Cluster expansion of a lattice gas on the honeycomb lattice: how to share the energy among clusters

The infinite honeycomb lattice consists of the integer points (x, y) with x − y not divisible by 3, with metric R² = x² + xy + y². Each site has an occupation n = 0 or 1, and H = Σ V nᵢnⱼ + Σ W nᵢnⱼnₖ − Σ μ nᵢ, counting each pair once, with couplings labelled by symmetry class. W acts on every image of the triangle (1,0), (2,0), (0,1) (3 per site).

class | R² | example | pairs per site
1 | 1 | (1,0) to (0,1) | 3/2
2 | 3 | (2,0) to (0,1) | 3
3 | 4 | (−1,0) to (1,0) | 3/2

Bound the ground-state energy per site, E₀, for (V₁, V₂, V₃, W, μ) = (3, 2, 3, 1, 5), (3, 1, −1, 1, 5) and (10, 3, −3, −2, 11).

With spatial averages θ = ⟨n⟩, P = ⟨nᵢnⱼ⟩ and T = ⟨nᵢnⱼnₖ⟩, the energy per site is E = (3/2)V₁P₁ + 3V₂P₂ + (3/2)V₃P₃ + 3WT − μθ. If a cluster's energy ε averages to E over its symmetry images, then E₀ ≥ min ε. Equal shares divide each coefficient by the number of such terms in the cluster. Optimized shares, from a linear program, move weight between terms that are congruent under the lattice's symmetries. Consistent marginals also allow differences of congruent products that are not in H, which average to zero too. Every bound is checked exactly on all states. The clusters need not be nested, and a site's letter also stands for its value.

sites | cluster | terms in θ, P₁, P₂, P₃, T | states up to symmetry
6 | a (1,0), b (2,0), c (0,1), d (2,1), e (0,2), f (1,2) | 6, 6, 6, 3, 6 | 13
7 | a (3,−2), b (1,−1), c (−1,0), d (1,0), e (2,0), f (0,1), g (1,2) | 7, 3, 9, 3, 3 | 40
8 | a (1,0), b (2,0), c (−1,1), d (0,1), e (2,1), f (3,1), g (0,2), k (1,2) | 8, 8, 10, 3, 10 | 88
10 | a (0,−1), b (1,−1), c (−1,0), d (1,0), e (2,0), f (−1,1), g (0,1), k (2,1), l (0,2), m (1,2) | 10, 11, 14, 6, 14 | 288
12 | a (0,−2), b (2,−2), c (0,−1), d (1,−1), e (−2,0), f (−1,0), g (1,0), k (2,0), l (−1,1), m (0,1), o (−2,2), p (0,2) | 12, 12, 18, 9, 18 | 430

The 7-site cluster can be checked by hand. The table below lists its states up to symmetry, with their sums of the terms in θ, P₁, P₂, P₃, T, and their energies.
For (3, 2, 3, 1, 5), equal shares for (θ, P₁, P₂, P₃, T) are (−5/7, 3/2, 2/3, 3/2, 1), which gives ε₁ ≥ −15/7. Adding (25/84)(a + c + g) − (5/42)(b + e + f) − (15/28)d, which averages to 0, gives ε₁′ ≥ −5/4.
For (3, 1, −1, 1, 5), equal shares are (−5/7, 3/2, 1/3, −1/2, 1), which gives ε₂ ≥ −61/14. Adding (11/14)(a + c + g) − (11/14)(b + e + f) − (1/3)(ab + ae + bc + cf + eg + fg) + (2/3)(be + bf + ef), which averages to 0, gives ε₂′ ≥ −2.
For (10, 3, −3, −2, 11), equal shares are (−11/7, 5, 1, −3/2, −2), which gives ε₃ ≥ −151/14. Adding (137/56)(a + c + g) − (129/56)(b + e + f) − (3/7)d − (23/16)(ab + ae + bc + cf + eg + fg) + (23/8)(be + bf + ef), which averages to 0, gives ε₃′ ≥ −31/8.

abcdefg | sums of its terms | 42ε₁ | 12ε₁′ | 42ε₂ | 14ε₂′ | 14ε₃ | 16ε₃′
0000000 | 0, 0, 0, 0, 0 | 0 | 0 | 0 | 0 | 0 | 0
0000001 | 1, 0, 0, 0, 0 | −30 | −5 | −30 | 1 | −22 | 14
0000010 | 1, 0, 0, 0, 0 | −30 | −10 | −30 | −21 | −22 | −62
0000011 | 2, 0, 1, 0, 0 | −32 | −7 | −46 | −20 | −30 | −55
0000110 | 2, 0, 1, 0, 0 | −32 | −12 | −46 | −28 | −30 | −62
0000111 | 3, 0, 3, 0, 0 | −6 | −1 | −48 | −27 | −24 | −62
0001000 | 1, 0, 0, 0, 0 | −30 | −15 | −30 | −10 | −22 | −32
0001001 | 2, 0, 0, 1, 0 | 3 | −2 | −81 | −16 | −65 | −42
0001010 | 2, 1, 0, 0, 0 | 3 | −7 | 3 | −10 | 26 | −14
0001011 | 3, 1, 1, 1, 0 | 64 | 14 | −34 | −16 | −3 | −31
0001110 | 3, 2, 1, 0, 1 | 106 | 21 | 92 | 18 | 60 | 34
0001111 | 4, 2, 3, 1, 1 | 195 | 50 | 69 | 12 | 45 | 10
0010001 | 2, 0, 0, 0, 0 | −60 | −10 | −60 | 2 | −44 | 28
0010011 | 3, 0, 2, 0, 0 | −34 | −4 | −62 | −19 | −38 | −48
0010100 | 2, 0, 0, 0, 0 | −60 | −15 | −60 | −20 | −44 | −48
0010101 | 3, 0, 1, 0, 0 | −62 | −12 | −76 | −19 | −52 | −41
0010110 | 3, 0, 2, 0, 0 | −34 | −9 | −62 | −27 | −38 | −55
0010111 | 4, 0, 4, 0, 0 | −8 | 2 | −64 | −26 | −32 | −55
0011001 | 3, 0, 0, 2, 0 | 36 | 11 | −132 | −22 | −108 | −52
0011011 | 4, 1, 2, 2, 0 | 125 | 35 | −71 | −22 | −32 | −48
0011100 | 3, 1, 0, 1, 0 | 36 | 6 | −48 | −16 | −17 | −24
0011101 | 4, 1, 1, 2, 0 | 97 | 27 | −85 | −22 | −46 | −41
0011110 | 4, 2, 2, 1, 1 | 167 | 42 | 55 | 12 | 31 | 17
0011111 | 5, 2, 4, 2, 1 | 256 | 71 | 32 | 6 | 16 | −7
0100110 | 3, 0, 3, 0, 0 | −6 | −6 | −48 | −21 | −24 | 0
0100111 | 4, 0, 5, 0, 0 | 20 | 5 | −50 | −20 | −18 | 0
0101110 | 4, 3, 3, 0, 3 | 279 | 69 | 237 | 74 | 80 | 112
0101111 | 5, 3, 5, 1, 3 | 368 | 98 | 214 | 68 | 65 | 88
0110101 | 4, 0, 3, 0, 0 | −36 | −6 | −78 | −26 | −46 | −48
0110111 | 5, 0, 7, 0, 0 | 46 | 16 | −52 | −19 | −12 | 0
0111101 | 5, 2, 3, 2, 1 | 228 | 63 | 18 | 6 | 2 | 0
0111111 | 6, 3, 7, 2, 3 | 457 | 127 | 191 | 62 | 50 | 64
1010001 | 3, 0, 0, 0, 0 | −90 | −15 | −90 | 3 | −66 | 42
1010011 | 4, 0, 2, 0, 0 | −64 | −9 | −92 | −18 | −60 | −34
1010111 | 5, 0, 5, 0, 0 | −10 | 5 | −80 | −25 | −40 | −48
1011001 | 4, 0, 0, 3, 0 | 69 | 24 | −183 | −28 | −151 | −62
1011011 | 5, 1, 2, 3, 0 | 158 | 48 | −122 | −28 | −75 | −58
1011111 | 6, 2, 5, 3, 1 | 317 | 92 | −5 | 0 | −13 | −24
1110111 | 6, 0, 9, 0, 0 | 72 | 27 | −54 | −18 | −6 | 0
1111111 | 7, 3, 9, 3, 3 | 546 | 156 | 168 | 56 | 35 | 40

For (3, 2, 3, 1, 5), take particles only at (1,0), (0,1), with periods (2,2), (−2,4) (8-site 2×2 cell). Its moments (θ, P₁, P₂, P₃, T) are (1/4, 1/12, 0, 0, 0), so E₀ ≤ −7/8. The table gives a lowest state of each cluster under equal shares, and its lower bounds. Gaps, in brackets, are relative to the ordering energy (a uniformly random configuration’s energy minus this one’s), 13/8 + 7/8 = 5/2. Consistent marginals gain nothing over optimized shares on these clusters. An entry “same” repeats the bound to its left.

sites | lowest state | equal | optimized
6 | 000011 | −11/12 (1.7%) | same
7 | 1010001 | −15/7 (51%) | −5/4 (15%)
8 | 00010110 | −21/16 (18%) | −7/8
10 | 0010010101 | −13/11 (12%) | −7/8
12 | 010010000101 | −31/24 (17%) | −7/8

So E₀ = −7/8. On 7 sites equal shares pick 1010001, which, averaged over the cluster's symmetries, gives ⟨d⟩ = 0 but ⟨a⟩ = 1, although these are congruent.

For (3, 1, −1, 1, 5), take particles only where x + y ≡ 0 mod 2 (4-site cell). Its moments are (1/2, 1/6, 1/6, 1/2, 0), so E₀ ≤ −2. Gaps, in brackets, are relative to the ordering energy, −5/8 + 2 = 11/8. Consistent marginals gain nothing over optimized shares on these clusters.

sites | lowest state | equal | optimized
6 | 001100 | −13/6 (12%) | same
7 | 1011001 | −61/14 (171%) | −2
8 | 01100110 | −12/5 (29%) | −2
10 | 0100110010 | −29/14 (5.2%) | −2
12 | 110010010011 | −7/2 (109%) | −2

So E₀ = −2. On 7 sites equal shares pick 1011001, which gives ⟨b⟩ = 0 but ⟨a⟩ = 1.

For (10, 3, −3, −2, 11), take particles only at (0,1), (2,1), with periods (2,2), (−2,4) (8-site 2×2 cell). Its moments are (1/4, 0, 0, 1/4, 0), so E₀ ≤ −31/8. Gaps, in brackets, are relative to the ordering energy, −11/8 + 31/8 = 5/2. Consistent marginals gain nothing over optimized shares on these clusters.

sites | lowest state | equal | optimized
6 | 001100 | −31/6 (52%) | same
7 | 1011001 | −151/14 (276%) | −31/8
8 | 01100110 | −26/5 (53%) | −31/8
10 | 0011000001 | −24/5 (37%) | −31/8
12 | 110010010011 | −17/2 (185%) | −31/8

So E₀ = −31/8.

The linear programs for the two largest clusters took 0.1 s on 10 sites and 0.2 s on 12 sites.